Width of the first band of the optical lattice 5 cos 2x

An atom on the infinite line has H = −d²/dx² + V with V = 5 cos 2x, of period π, in recoil units. Bound the width of band 1, counting the lowest as 1.

Bounds are rounded outwards (lower ones down, upper ones up). Percentages, and bounds on the width for this V, come from the printed numbers.

V is even, so by Floquet theory gap n lies between the levels aₙ and bₙ that grow out of cos nx and sin nx. Band 1 runs from a₀ to min(a₁, b₁), and bounding all three as below shows that these are a₀ and b₁. Adding the amplitudes gives V ≥ v = −5.

a₀ is the lowest level among 1, cos 2x, cos 4x, …, where
V × 1 = 5 cos 2x
V cos 2x = 2.5 + 2.5 cos 4x
V cos 4x = 2.5 cos 2x + 2.5 cos 6x
Twice the mean of f(H − E)g, for f and g up to cos 4x, is the matrix

  [−2E, 5, 0]
  [5, 4 − E, 2.5]
  [0, 2.5, 16 − E]

At E = −2.1522 its pivots in Gaussian elimination (exact in sign) are 4.30, 0.344 and −0.00640. As one is negative, min–max gives a₀ < −2.1522. On the omitted waves H − E ≥ q² + v − E, where q ≥ 6 is the wave number. So the Schur complement is at least the matrix minus Σ uuᵀ/(q² + v − E), with u each wave's column of couplings. For the lower bound take E = −2.1533:

omitted | u | denominator
cos 6x | (0, 0, 2.5) | 36 − 5 + 2.1533 = 33.1533

The entries that change are
(3, 3): 18.1533 − 6.25/33.1533 ≈ 17.96478

The pivots become 4.31, 0.348 and 0.0182. As none is negative, a₀ ≥ −2.1533.

b₁ is the lowest level among sin x, sin 3x, sin 5x, …, where
V sin x = −2.5 sin x + 2.5 sin 3x
V sin 3x = 2.5 sin x + 2.5 sin 5x
V sin 5x = 2.5 sin 3x + 2.5 sin 7x
Up to sin 5x the matrix is

  [−1.5 − E, 2.5, 0]
  [2.5, 9 − E, 2.5]
  [0, 2.5, 25 − E]

At E = −2.0762 its pivots are 0.576, 0.229 and −0.184. As one is negative, b₁ < −2.0762. For the lower bound take E = −2.0764:

omitted | u | denominator
sin 7x | (0, 0, 2.5) | 49 − 5 + 2.0764 = 46.0764

The entries that change are
(3, 3): 27.0764 − 6.25/46.0764 ≈ 26.94076

The pivots become 0.576, 0.233 and 0.144. As none is negative, b₁ ≥ −2.0764.

So 0.0758 ≤ b₁ − a₀ ≤ 0.0771. With other numbers of waves in each sector:

waves | a₀ | b₁ | uncertainty/width | time
1 | [−4.1, 0.1] | [−2.47, −1.49] | 6749% | 2 ms
2 | [−2.19, −2.06] | [−2.079, −2.064] | 189% | 2 ms
3 | [−2.15321, −2.15223] | [−2.076338, −2.076278] | 1.4% | 2 ms
4 | [−2.1530786, −2.1530762] | [−2.07633152, −2.07633142] | 0.0033% | 2 ms
5 | [−2.15307835, −2.15307834] | [−2.07633151, −2.07633150] | 2.6×10⁻⁵% | 2 ms

The width therefore lies in [0.07674683, 0.07674685], about 7.7% of the free value 1 − 0.

A band's Wannier function is centred on x = 0 if its two edges have the same parity, and on π/2 otherwise (Kohn, Zak). Certified with up to 24 waves, and rounded outwards:

band | bottom | top | centre
1 | a₀ ≥ −2.154 | b₁ ≤ −2.076 | π/2
2 | a₁ ≥ 2.495 | b₂ ≤ 3.493 | π/2
3 | a₂ ≥ 5.613 | b₃ ≤ 9.186 | π/2

Changing one amplitude:

amplitude of cos 2x | width of band 1
1.25 | [0.517, 0.518]
2.5 | [0.264, 0.265]
5 | [0.0767, 0.0768]
10 | [0.00996, 0.00997]